A particle in a floor plan of 13 rectangles

· A · · ·
B C D · E
F G H I J
K L · · M

The columns are 2, 2, 2, 2 and 2 wide, and the rows, from the top, 2, 1, 3 and 2 high. Bound the lowest eigenvalue λ of the continuum −∇² in the lettered region, with ψ = 0 on its walls. Which shared edges matter most to the lower bound?

Bounds are rounded outwards (lower ones down, upper ones up). Gaps and losses come from the printed bounds.

Enlarging the region lowers λ, so the enclosing 10×8 box gives λ ≥ π²(1/100 + 1/64) ≥ 0.2529. Rounding it into a disc of the same area 54 also lowers it (Faber–Krahn), so λ ≥ 2.4048²π/54 ≥ 0.3364. Along a wall-to-wall chord of length ℓ, the kinetic energy is at least π²/ℓ² per unit probability. Summed over the axis-parallel chords through a point, 1/ℓ² is 1/100 + 1/64 = 41/1600 in G; 1/100 + 1/36 = 17/450 in F and J; 1/64 + 1/36 = 25/576 in C; 1/36 + 1/36 = 1/18 in B; 1/100 + 1/16 = 29/400 in H; 1/64 + 1/16 = 5/64 in L; and no less in A, D, E, I, K and M. So λ ≥ 41π²/1600 ≥ 0.2529.

The inscribed 6×4 rectangle BCDFGH gives λ ≤ 13π²/144 ≤ 0.8911. A better trial state mixes the normalized ground states of four rectangles, each extended by zero: u₁ on BCDFGH (6×4, level 0.8911), u₂ on BCFGKL (4×6, level 0.8911), u₃ on FGHIJ (10×3, level 1.196) and u₄ on ACGL (2×8, level 2.622). Where they overlap, (∫uᵢuⱼ, ∫∇uᵢ·∇uⱼ) is (0.656, 0.360) for u₁u₂; (0.652, 0.468) for u₁u₃; (0.607, 0.261) for u₁u₄; (0.373, 0.140) for u₂u₃; (0.534, 0.413) for u₂u₄; (0.337, 0.0854) for u₃u₄. These are rounded to the safe side, and ψ = 9u₁ + 10u₂ + 4u₃ + u₄ has ∫ψ² ≥ 417.166 and ∫|∇ψ|² ≤ 306.3843, so λ ≤ 0.7345.

Hersch's method gives each shared edge its own number p, and adds p∫ψ² over that edge to the energy on one side and −p∫ψ² on the other, which changes nothing in total. Each rectangle then separates into intervals with these Robin coefficients at their ends (∞ at walls), and λ is at least the lowest rectangle's level. The table gives each interval's two coefficients and its ground state, with rounded constants and coordinates measured within the rectangle, and adds up the exact levels, each rounded down.

rectangle | x ends: ground state | y ends: ground state | level ≥
A | (∞, ∞): sin(πx/2) | (−1.38, ∞): sinh(1.37(2−y)) | 2.467 − 1.873 = 0.594
B | (∞, −0.7): sinh(0.570x) | (−0.68, ∞): sin(0.949(1−y)) | −0.326 + 0.900 = 0.574
C | (0.7, 0.43): cos(0.681x − 0.80) | (−0.52, 1.38): sin(0.332(1−y) + 0.24) | 0.463 + 0.110 = 0.573
D | (−0.43, ∞): sin(0.320(2−x)) | (−0.83, ∞): sin(0.702(1−y)) | 0.102 + 0.492 = 0.594
E | (∞, ∞): sin(πx/2) | (−1.56, ∞): sinh(1.37(1−y)) | 2.467 − 1.881 = 0.586
F | (∞, −0.27): sin(0.561x) | (0.36, 0.68): cos(0.512y − 0.61) | 0.314 + 0.262 = 0.576
G | (0.27, 0.34): cos(0.525x − 0.48) | (0.65, 0.52): cos(0.545y − 0.87) | 0.275 + 0.297 = 0.572
H | (−0.34, 0.7): sinh(0.217(2−x) + 0.32) | (∞, 0.83): sin(0.793y) | −0.047 + 0.628 = 0.581
I | (−0.7, 0.47): cosh(0.717(2−x) + 0.79) | (∞, ∞): sin(πy/3) | −0.514 + 1.096 = 0.582
J | (−0.47, ∞): sin(0.211(2−x)) | (1.38, 1.56): sin(0.737(3−y) + 0.44) | 0.044 + 0.542 = 0.586
K | (∞, −0.22): sin(0.613x) | (∞, −0.36): sin(0.446y) | 0.375 + 0.198 = 0.573
L | (0.22, ∞): sin(0.905(2−x)) | (∞, −0.65): sinh(0.489y) | 0.818 − 0.239 = 0.579
M | (∞, ∞): sin(πx/2) | (∞, −1.38): sinh(1.37y) | 2.467 − 1.873 = 0.594

Hence λ ≥ 0.572, set by G. Subdividing tightens this. Each row below uses the optimal p on its grid for the lower bound, and Rayleigh–Ritz with piecewise biquadratic functions for the upper one. Graded parts grow as 1:3:5:… from both ends.

parts per side | numbers p | functions | lower | upper | gap/upper | time
1 | 15 | 31 | 0.576 | 0.631 | 8.7% | 5 ms
2 equal | 82 | 165 | 0.592 | 0.625 | 5.3% | 10 ms
4 equal | 372 | 745 | 0.605 | 0.622 | 2.7% | 30 ms
8 equal | 1576 | 3153 | 0.6133 | 0.6203 | 1.1% | 0.1 s
8 graded | 1576 | 3153 | 0.6162 | 0.6197 | 0.56% | 90 ms
16 graded | 6480 | 12961 | 0.61853 | 0.61952 | 0.16% | 0.5 s

The certificate's 0.572 closes 83% of the gap between Faber–Krahn's 0.3364 and the upper bound 0.61952.

The undivided rectangles give 0.5763 with optimal p. Here one edge at a time is held at p = 0, a plain Neumann cut, and the others are re-optimized.

edge | size of its best p | λ ≥ | loss
G–H | 0.35 | 0.4885 | 0.0878
G–L | 0.65 | 0.4923 | 0.0840
D–H | 0.84 | 0.4996 | 0.0767
A–C | 1.39 | 0.5059 | 0.0704
C–G | 0.52 | 0.5059 | 0.0704
F–G | 0.27 | 0.5165 | 0.0598
H–I | 0.71 | 0.5344 | 0.0419
B–F | 0.68 | 0.5510 | 0.0253
F–K | 0.36 | 0.5617 | 0.0146
B–C | 0.70 | 0.5630 | 0.0133
C–D | 0.43 | 0.5688 | 0.0075
K–L | 0.22 | 0.5719 | 0.0044
I–J | 0.48 | 0.5746 | 0.0017
E–J | 1.56 | 0.5755 | 0.0008

No other edge costs more than the last row. The largest p, 1.56 at E–J, isn't the most needed: its two rectangles hold 0.1% of the best trial state, and those of G–H hold 64%.